Bounds from closed walks for the Hubbard model on a branched chain with five sites per cell at n = 1

Spin-½ electrons move on an infinite one-dimensional lattice with sites A, B, C, D and E in each cell. Each cell's bonds, with the far end's cell offset in brackets, are of four types:
  α: A–B, A–D
  β: A–E
  γ: C–E
  δ: C–C(1)
Coordination numbers are 3 for A and C, 1 for B and D, and 2 for E.

  H = −Σ_bonds t T_ij + Σ_sites U d_i,

with T_ij = Σ_σ (c†_iσ c_jσ + h.c.), n_i = n_i↑ + n_i↓ and d_i = n_i↑ n_i↓. Here t = 1 and U = 1. There is n = 1 electron per site, and e is the ground-state energy per site. What do closed walks prove about e and ⟨d⟩?

Bounds are rounded outwards (lower ones down, upper ones up). Gaps come from the printed bounds, as does the percentage after “at least”, which is rounded down.

The Langer–Mattis bound. The lattice is bipartite, so averaging over particle–hole conjugation makes every ⟨n_iσ⟩ = ½. Then b_iσ = (2n_i,−σ − 1)c_iσ has {b, b†} = 1 and ⟨{c, b†}⟩ = 0, so c and b obey Pauli's principle as two orbitals would. Since d = (c†b + b†c)/4 + n_σ/2, H is quadratic in them apart from U/4 per site, and a level ε of the hopping matrix gives the block [[ε, 0.125], [0.125, 0]] for each spin. Filling the negative levels gives
  e ≥ 0.25 − avg √(ε² + 0.0625),
where avg is the mean over that matrix's spectrum. The Fermi sea in a staggered magnetic field ±Δ has ⟨d_i⟩ = ¼ − m_i², m_i being its staggered shift of ⟨n_i↑⟩. With |U|m² ≥ 2Δm − Δ²/|U|,
  e ≤ 0.25 + Δ² − avg √(ε² + Δ²).

At wave number k the levels solve ε⁵ + (2 cos k)ε⁴ − 4ε³ − (6 cos k)ε² + 2ε = 0. Let w count the walks of j steps to each site. Then Σw², averaged over the start, is M_2j = avg ε^2j.
  From A, by j:
    1: 1 on B, D, E. Σw² = 3.
    2: 3 on A; 1 on C. Σw² = 10.
    3: 4 on E; 3 on B, D; 1 on C(−1), C(1). Σw² = 36.
    4: 10 on A; 6 on C; 1 on C(−2), E(−1), E(1), C(2). Σw² = 140.
    5: 16 on E; 10 on B, D; 8 on C(−1), C(1); 1 on C(−3), E(−2), A(−1), A(1), E(2), C(3). Σw² = 590.
    6: 36 on A; 32 on C; 10 on C(−2), C(2); 9 on E(−1), E(1); 1 on C(−4), E(−3), A(−2), B(−1), D(−1), B(1), D(1), A(2), E(3), C(4). Σw² = 2692.
  From B (and likewise D), by j:
    1: 1 on A. Σw² = 1.
    2: 1 on B, D, E. Σw² = 3.
    3: 3 on A; 1 on C. Σw² = 10.
    4: 4 on E; 3 on B, D; 1 on C(−1), C(1). Σw² = 36.
    5: 10 on A; 6 on C; 1 on C(−2), E(−1), E(1), C(2). Σw² = 140.
    6: 16 on E; 10 on B, D; 8 on C(−1), C(1); 1 on C(−3), E(−2), A(−1), A(1), E(2), C(3). Σw² = 590.
  From C, by j:
    1: 1 on C(−1), E, C(1). Σw² = 3.
    2: 3 on C; 1 on C(−2), E(−1), A, E(1), C(2). Σw² = 14.
    3: 5 on C(−1), C(1); 4 on E; 1 on C(−3), E(−2), A(−1), B, D, A(1), E(2), C(3). Σw² = 74.
    4: 14 on C; 7 on C(−2), C(2); 6 on E(−1), A, E(1); 1 on C(−4), E(−3), A(−2), B(−1), D(−1), B(1), D(1), A(2), E(3), C(4). Σw² = 412.
    5: 27 on C(−1), C(1); 20 on E; 9 on C(−3), C(3); 8 on E(−2), A(−1), A(1), E(2); 6 on B, D; 1 on C(−5), E(−4), A(−3), B(−2), D(−2), B(2), D(2), A(3), E(4), C(5). Σw² = 2358.
  From E, by j:
    1: 1 on A, C. Σw² = 2.
    2: 2 on E; 1 on C(−1), B, D, C(1). Σw² = 8.
    3: 4 on A, C; 1 on C(−2), E(−1), E(1), C(2). Σw² = 36.
    4: 8 on E; 6 on C(−1), C(1); 4 on B, D; 1 on C(−3), E(−2), A(−1), A(1), E(2), C(3). Σw² = 174.
    5: 20 on C; 16 on A; 8 on C(−2), C(2); 7 on E(−1), E(1); 1 on C(−4), E(−3), A(−2), B(−1), D(−1), B(1), D(1), A(2), E(3), C(4). Σw² = 892.
Carried on to j = 6, this gives M_2 = (3 + 2 × 1 + 3 + 2)/5 = 2, M_4 = (10 + 2 × 3 + 14 + 8)/5 = 7.6, M_6 = (36 + 2 × 10 + 74 + 36)/5 = 33.2, M_8 = (140 + 2 × 36 + 412 + 174)/5 = 159.6, M_10 = 824 and M_12 = 4478.8.

In x = ε², the square root has negative even derivatives and positive odd ones. So Gauss's quadrature overestimates its mean, and Radau's, with an extra node at x = 0, underestimates it.
  One Gauss node, at M_2: e ≥ 0.25 − √(2 + 0.0625) ≥ −1.1862.
  One Radau node, at M_4/M_2 = 3.8 with weight M_2²/M_4 = 10/19, and Δ = 0.27: 0.25 + 0.0729 − (9/19) × 0.27 − (10/19)√(3.8 + 0.0729) gives e ≤ −0.8407.
More nodes are zeros of the orthogonal polynomials P_(j+1) = εP_j − a_j P_(j−1), with a_j = 2, 1.8, 1.2, 74/27, 4735/3996, 204297/140156. Each sum is of weight × square root, and its bound is certified from unrounded values.
  Gauss, to M_6: 5x² − 25x + 12 = 0 at 0.53786 and 4.46214; 0.62741 × 0.77483 + 0.37259 × 2.12712 ≈ 1.27868, so e ≥ −1.0287.
  Radau, to M_8, Δ = 0.23: 27x² − 209x + 346 = 0 at 2.39899 and 5.34175; 0.38497 × 0.23000 + 0.43678 × 1.56585 + 0.17825 × 2.32264 ≈ 1.18649, so e ≤ −0.8835.
  Gauss, to M_10: 1332x³ − 11889x² + 24961x − 3788 = 0 at 0.16439, 3.00557 and 5.75571; 0.46435 × 0.47633 + 0.42157 × 1.75159 + 0.11408 × 2.41210 ≈ 1.23477, so e ≥ −0.9848.
  Radau, to M_12, Δ = 0.21: 1894x³ − 19666x² + 56863x − 40765 = 0 at 1.07551, 3.37064 and 5.93716; 0.33410 × 0.21000 + 0.20705 × 1.05812 + 0.36895 × 1.84790 + 0.08990 × 2.44566 ≈ 1.19089, so e ≤ −0.8967.
Walks of 16 steps give −0.9749 ≤ e ≤ −0.9024, and of 24 steps give −0.9694 ≤ e ≤ −0.9070, and of 32 steps give −0.9679 ≤ e ≤ −0.9082, in <0.1 s. By Radau's rule the lower formula is at most −0.9669.

Anderson's bound instead spreads one cell of H − μN over equivalent terms of an operator h on the sites A0 B0 C0 D0 E0 C1 (I) and C0 A1 B1 C1 E1 C2 (II), numbered from 1, and takes its lowest level over all particle numbers. Sites are named by position, so B1 is site B of cell 1. The best weights, at μ = 0.5, round to
  h on I = −1.99(T_12 + T_14)/2 − 0.96 T_15 − 0.26 T_35 − 0.08 T_36 + d_1 + 2(d_2 + d_4)/2 + 0.01 d_3 − 0.03 d_6 + 0.61 d_5 − 0.5 n_1 − (n_2 + n_4)/2 − 0.01 n_3 + 0.02 n_6 − 0.3 n_5.
  h on II = −0.01 T_23 − 0.04 T_25 − 0.74 T_45 − 0.92(T_14 + T_46)/2 + 1.02 d_4 + 0.39 d_5 − 0.51 n_4 − 0.2 n_5.
With 0, 1, 2, … electrons the lowest levels are about 0.00, −2.18, −4.07, −4.46, −4.79, −4.988, −4.983, −4.979, −4.78, −4.46, −4.06, −2.17, 0.01 on I; 0.00, −1.32, −2.33, −2.386, −2.413, −2.414, −2.414, −2.414, −2.413, −2.387, −2.34, −1.33, −0.01 on II. The proved minima give e ≥ [−4.9876 − 2.4139 + 0.5 × 5]/5 = −0.9803. A separate certificate, not shown, has less rounded coefficients, and its own minima over all particle numbers give −0.9793.
Below, U varies, and the best bounds' gap is relative to |upper bound|.
U | Langer–Mattis | cluster | upper bound | gap
0.25 | −1.1016 | −1.1251 | −1.0796 | 2.0%
0.5 | −1.0519 | −1.0740 | −1.0212 | 3.0%
1 | −0.9679 | −0.9793 | −0.9082 | 6.6%
2 | −0.8337 | −0.8165 | −0.7091 | 15%
4 | −0.6407 | −0.5802 | −0.4499 | 29%
The cluster is better at U = 2 and 4. At large U the two formulas tend to −4/|U| and −2/|U|.

At U = 1, a matrix-product state of bond dimension 100 improves the upper bound to −0.9360, so at least 46% of the gap between the two 32-step bounds lies on the upper side. Thus −0.9679 ≤ e ≤ −0.9360. The lower bound comes from walks of 32 steps, by a separate certificate that is not shown. Since e is concave in U with slope ⟨d⟩, the chord to U = 2 gives ⟨d⟩ ≥ (−0.8165 + 0.9360)/1 ≥ 0.119, and that to U = 0.25 gives ⟨d⟩ ≤ (−0.9360 + 1.1016)/0.75 ≤ 0.221. Uncertified, the 32-step lower bound's slope is 0.153, and the best trial state has 0.185.